A Delsarte–Yudin test of 5 mutually unbiased bases in dimension 9 as a ground state of (1 − r²)⁴ on ℂP⁸

N = 45 pure states of a system with 9 levels act as classical particles. Unit vectors x and y have the distance r = √(1 − |⟨x,y⟩|²). The energy E sums (1 − r²)⁴ over all 990 pairs, and E₀ is its minimum. The candidate is 5 of the 10 mutually unbiased bases that are known to exist here.

Bounds are rounded outwards (lower ones down, upper ones up). Unlike other decimals, differences from a bound (also as percentages) use its printed value.

A vector is orthogonal to the 8 others of its basis, and has squared overlap 1/9 with the 36 in other bases.

With t = |⟨x,y⟩|², a pair has f(t) = t⁴. The zonal polynomials of ℂP⁸ are P₁ = (9t − 1)/8, P₂ = (55t² − 20t + 1)/36, P₃ = (286t³ − 198t² + 33t − 1)/120, … Decimals are calculated from unrounded values, and then rounded.
t | partners n | f | P₁ | P₂ | P₃
0 | 8 | 0 | −1/8 | 1/36 | −1/120
1/9 | 36 | 1/6561 | 0 | −11/729 | 56/10935
So E/N = ½ Σ n f = 2/729. The candidate's structure factors S_k = 1 + Σ n P_k are S₁ = 0, S₂ = 55/81, S₃ = 1358/1215, so it's a 1-design. Any configuration's S_k are sums of squares, and for h = Σ c_k P_k,
2E/N = 45c₀ − h(1) + Σ n (f − h) + Σ_(k≥1) c_k S_k.
A bound needs h ≤ f and c₁, c₂, … ≥ 0.

Interpolating f at its own 0, 1/9, 1/9 gives Newton coefficients 0, 1/729, 1/27, and h = 17/32805 + (688/72171) P₁ + (4/165) P₂. It proves E₀/N ≥ −0.00549, and misses the candidate by (c₂S₂)/2 ≈ 0.00823.

With S₁ = 0 the 44 partners have the mean t = 1/11, so Jensen's inequality suggests a tangent there. At t = 1/11, f = 1/14641 and f′ = 4/1331, so the tangent is h = 17/131769 + (32/11979) P₁. The slack f − h = (1/121)(t − 1/11)²(3 + 22t + 121t²) is nonnegative on [0, 1). Hence E₀/N ≥ (45c₀ − h(1))/2 = (45 × 17/131769 − 41/14641)/2, and
0.00150 ≤ E₀/N ≤ 0.00275.

These bounds differ by 0.00125, which is 45% of the upper bound. Of the slack, 66.1% comes from t = 0 and 33.9% from t = 1/9. The candidate is not a ground state: numerical descent reaches a verified E/N ≤ 0.00168, which is below the candidate's E/N by 0.00106, or 85% of the gap. So 0.00150 ≤ E₀/N ≤ 0.00168.